Quantum energy of scalar vibrations on a three-dimensional net with coordination 2, 4, 5 and 7 at T = 1/4

The infinite net has sites A, B, C and D in each cell (r₁,r₂,r₃). The bonds are A–B, A–B(0,1,0), A–C, A–C(0,0,−1), B–B(1,0,0), B–C, B–D, B–D(0,0,−1), C–C(1,0,0) and their translates, where a bare letter means cell 0. Each site has one displacement u, with mass 1 and a pinning energy (1/2)u². Bonds have energy ½κ(u − u′)², with κ = 1 on every bond. With ħ and Boltzmann's constant 1, bound W, the excess of the quantum over the classical mean energy per mode.

Bounds are rounded outwards (lower ones down, upper ones up), and the gaps between them come from the printed numbers.

W is the mean of g = T(y coth y − 1), y = 2√x, over the eigenvalues x = ω² of D, the matrix of force constants. As a sum of 2Tx/(x + ν²) over Matsubara frequencies ν, g(x) has derivatives of alternating sign. The absolute entries of D map the site weights (2, 4, 2, 1) to (22, 48, 24, 11), at most 12 times as much, so x ≤ 12, and pinning gives x ≥ 1.

Summing the squares in a row of Dᵏ gives the diagonal of D²ᵏ.
At A, D²: 5² + 4×1² = 29; D⁴: 29² + 13² + 12² + 11² + 10² + 18×1² = 1393; D⁶: 191² + 139² + 120² + 99² + 80² + 2×21² + 2×19² + 18² + 5×17² + 2×16² + 5×15² + 14² + 2×4² + 7×2² + 34×1² = 91703.
At B, D²: 8² + 7×1² = 71; D⁴: 71² + 2×16² + 2×13² + 12² + 2×11² + 2×2² + 18×1² = 6303; D⁶: 660² + 2×206² + 142² + 139² + 120² + 2×105² + 2×40² + 2×24² + 2×21² + 2×20² + 7×19² + 3×18² + 2×17² + 2×3² + 20×2² + 21×1² = 606637.
At C, D²: 6² + 5×1² = 41; D⁴: 41² + 13² + 2×12² + 11² + 10² + 2×2² + 14×1² = 2381; D⁶: 304² + 142² + 2×118² + 99² + 80² + 2×40² + 19² + 4×18² + 3×17² + 3×16² + 3×15² + 2×3² + 18×2² + 19×1² = 163905.
At D, D²: 3² + 2×1² = 11; D⁴: 3×11² + 12×1² = 375; D⁶: 2×105² + 55² + 4×19² + 3×16² + 2×15² + 3×14² + 7×2² + 26×1² = 28379.

For k = 0, 1, …, the moments mₖ = ⟨xᵏ⟩ begin 1, 11/2, 38, 605/2, 2613, 47441/2, 222656, 4284193/2. The means of (12 − x)xᵏ begin 13/2, 28, 307/2, 1017, 15271/2, 61990. Those of (x − 1)xᵏ begin 9/2, 65/2, 529/2, 4621/2, 42215/2, 397871/2, and with both factors 43/2, 251/2, 1727/2, 13237/2.

A Gauss, Radau or Lobatto rule replaces the spectrum by a few weighted nodes with the same moments up to order K, fixing none, one or both ends of x's range as nodes. The others are the roots of a polynomial that is orthogonal under the weight which vanishes at those ends. The rule integrates a Hermite interpolant of g, whose remainder has one sign, so rules with a node at 1 give lower bounds and the others upper bounds.
K = 1: Lobatto gives (13/22) g(1) + (9/22) g(12) ≈ 0.159 + 0.606, so W ≥ 0.765.
   Gauss gives g(11/2), so W ≤ 0.923.
K = 2: Radau gives (31/112) g(1) + (81/112) g(65/9) ≈ 0.074 + 0.791, so W ≥ 0.865.
   Radau gives (169/200) g(56/13) + (31/200) g(12) ≈ 0.666 + 0.230, so W ≤ 0.896.
K = 3: Lobatto gives (855/4576) g(1) + 0.721217 g(251/43) + (268/2915) g(12) ≈ 0.0502 + 0.6910 + 0.1363, so W ≥ 0.8775.
   Gauss, from the roots of 31x² − 374x + 879, gives 0.59390 g(3.1980) + 0.40610 g(8.8666) ≈ 0.3834 + 0.5031, so W ≤ 0.8865.
K = 4: Radau, from the roots of 134x² − 1801x + 5131, gives (635/6928) g(1) + 0.58692 g(4.0992) + 0.32142 g(9.3411) ≈ 0.0246 + 0.4478 + 0.4108, so W ≥ 0.8832.
   Radau, from the roots of 171x² − 1850x + 3931, gives 0.514508 g(2.90479) + 0.44552 g(7.9139) + (254/6355) g(12) ≈ 0.31078 + 0.51530 + 0.05924, so W ≤ 0.8854.
K = 5: Lobatto, from the roots of 5630x² − 67857x + 169979, gives 0.058276 g(1) + 0.536825 g(3.55139) + 0.378302 g(8.50136) + 0.0265973 g(12) ≈ 0.015656 + 0.372160 + 0.456943 + 0.039419, so W ≥ 0.88417.
   Gauss, from the roots of 1270x³ − 23971x² + 133644x − 208319, gives 0.417474 g(2.61643) + 0.380255 g(6.28771) + 0.20227 g(9.9707) ≈ 0.234319 + 0.381729 + 0.268783, so W ≤ 0.88484.
K = 6: Radau, from the roots of 48688x³ − 995850x² + 6156715x − 10929897, gives 0.03184 g(1) + 0.46935 g(3.0741) + 0.34745 g(7.1128) + 0.15136 g(10.267) ≈ 0.00855 + 0.29486 + 0.37648 + 0.20466, so W ≥ 0.88455.
   Radau, from the roots of 138145x³ − 2362210x² + 11883919x − 17022148, gives 0.360142 g(2.46954) + 0.34938 g(5.4141) + 0.27539 g(9.2158) + 0.015090 g(12) ≈ 0.19400 + 0.31920 + 0.34917 + 0.02236, so W ≤ 0.88473.

Gaps are relative to the last row's midpoint, W ≈ 0.885, and K = 9 is skipped.
K | W ≥ | W ≤ | gap/W
6 | 0.88455 | 0.88473 | 0.020%
7 | 0.884606 | 0.884668 | 0.0070%
8 | 0.884640 | 0.884658 | 0.0020%
10 | 0.8846484 | 0.8846503 | 0.00021%
11 | 0.88464895 | 0.88464958 | 7.1×10⁻⁵%
These rules and 16 exact moments took 0.1 s. The Wigner–Kirkwood series begins 11/6 − 152/45 + 1936/189 − 55744/1575 ≈ −26.69, with growing terms. At K = 8, knowing only x ≤ 24 gives W ≤ 0.884663, and having no ceiling W ≤ 0.884668, which multiply the gap by 1.3 and 1.6. A floor of 0 in place of 1 gives W ≥ 0.884625, which multiplies it by 1.8.

Taking diagonal elements on C alone, with moments 1, 6, 41, 304, 2381, 19426, …, bounds its kinetic energy per coordinate: 0.60041212 ≤ ⟨p²/2m⟩ ≤ 0.60041236, where classically it is 1/8.